Casimir inequalities for a spin-(1, ½) Heisenberg strip with two sites and one square per cell

Each cell n ∈ ℤ has spins aₙ and bₙ of lengths 1 and ½ (ħ = 1), and

H = Σₙ [aₙ·bₙ + bₙ·aₙ₊₂ + aₙ·aₙ₊₁].

Bound the ground-state energy per cell, e, in exact rationals by adding angular momenta.

Bounds and percentage ranges are rounded outwards (lower ends down, upper ends up), but a fraction's decimal after ≈ is rounded to the nearest. The gap and percentages come from the printed bounds.

Averaged over n, let x = ⟨aₙ·bₙ + bₙ·aₙ₊₂⟩/2 and y = ⟨aₙ·aₙ₊₁⟩, so that e = 2x + y. A block here is two groups of spins, with one coupling inside each and one between them. The pairs in a group of total length A add up to [A(A + 1) − Σs(s + 1)]/2, and groups of lengths A ≥ B have a scalar product in [−B(A + 1), AB]. A block's lowest level, averaged over its images under the lattice's symmetries, is a linear inequality on the means, and a linear program combines these.

Single bonds give x ≥ −1 and y ≥ −2, so e ≥ −2 − 2 = −4.

Blocks of three spins:
- b₁·(a₁ + a₃) ≥ −½×(2 + 1), so x ≥ −3/4 (the last optimum had −1).
- a₂·(a₁ + a₃) ≥ −1×(2 + 1), so y ≥ −3/2 (was −2).
Then e = 2x + y ≥ −3/2 − 3/2 = −3. An optimal point is x = −3/4, y = −3/2.

Blocks of four spins:
- a₂·(a₁ + b₂ + a₃) ≥ −1×(5/2 + 1), so x + 2y ≥ −7/2 (was −15/4).
Then e = (3/2)x + (1/2)(x + 2y) ≥ −9/8 − 7/4 = −23/8 = −2.875. An optimal point is x = −3/4, y = −11/8.

Blocks of five spins:
- a₃·(b₁ + a₂ + b₃ + a₄) ≥ −1×(3 + 1), so x + y ≥ −2 (was −17/8).
Then e = x + (x + y) ≥ −3/4 − 2 = −11/4 = −2.75. An optimal point is x = −3/4, y = −5/4. Such blocks of six gain nothing in x and y alone.

All two-group blocks of up to six among seven consecutive spins (ordered a₁, b₁, a₂, …), with 10 unknowns, stay at −11/4.

From above, take products of blocks in which two groups at full length are coupled to their least total spin. The projection theorem gives the moments, and a bond between blocks has their product. Periods of 1, 2, 3 and 4 cells were searched.
- Single spins, repeated every two cells: point a₁, b₂ up and b₁, a₂ down. Then x = −1/2 and y = −1, so e ≤ −2.
- Pairs: nothing lower was found.
- Up to five spins, repeated every four cells: couple b₁ + a₂ + b₃ + a₄ (spin 3) with a₃ to total spin 2, pointing down, so that, for example, ⟨b₁·a₃⟩ = −2/3, ⟨a₂·a₃⟩ = −4/3, ⟨bᶻ₁⟩ = −4/9, ⟨aᶻ₂⟩ = −8/9 and ⟨aᶻ₃⟩ = 2/3; point a₁, b₂, b₄ up. Then x = (−6×4/9 − 2×2/3)/8 = −1/2 and y = (−2×8/9 − 2×4/3)/4 = −10/9, so e ≤ −19/9 ≈ −2.1111.

Numerically, weighted clusters of 10 spins certify e ≥ −2.616 (0.5 s for the best cluster tried), and a matrix-product state of bond dimension 32 certifies e ≤ −2.548 (0.8 s). The gap between the rational bounds −11/4 and −19/9 is 0.639, about 25% of |e| ≈ 2.548. By the numerical bounds, the rational lower bound's own error is 20 to 32% of that gap.

The matrix-product state has x = −0.671 and y = −1.207 (uncertified). Its excess over −11/4, which includes its own error, is the sum of each inequality's slack times its multiplier:

inequality | slack | multiplier | product
x ≥ −3/4 | 0.079 | 1 | 0.079
x + y ≥ −2 | 0.122 | 1 | 0.122

These products, from the rounded means, add up to 0.201.

With coupling J on the y bonds, e = 2x + Jy. The inequalities above give:

J | optimal x, y | e ≥
0 to 2 | −3/4, −5/4 | −3/2 − (5/4)J
2 to 4 | −1/2, −3/2 | −1 − (3/2)J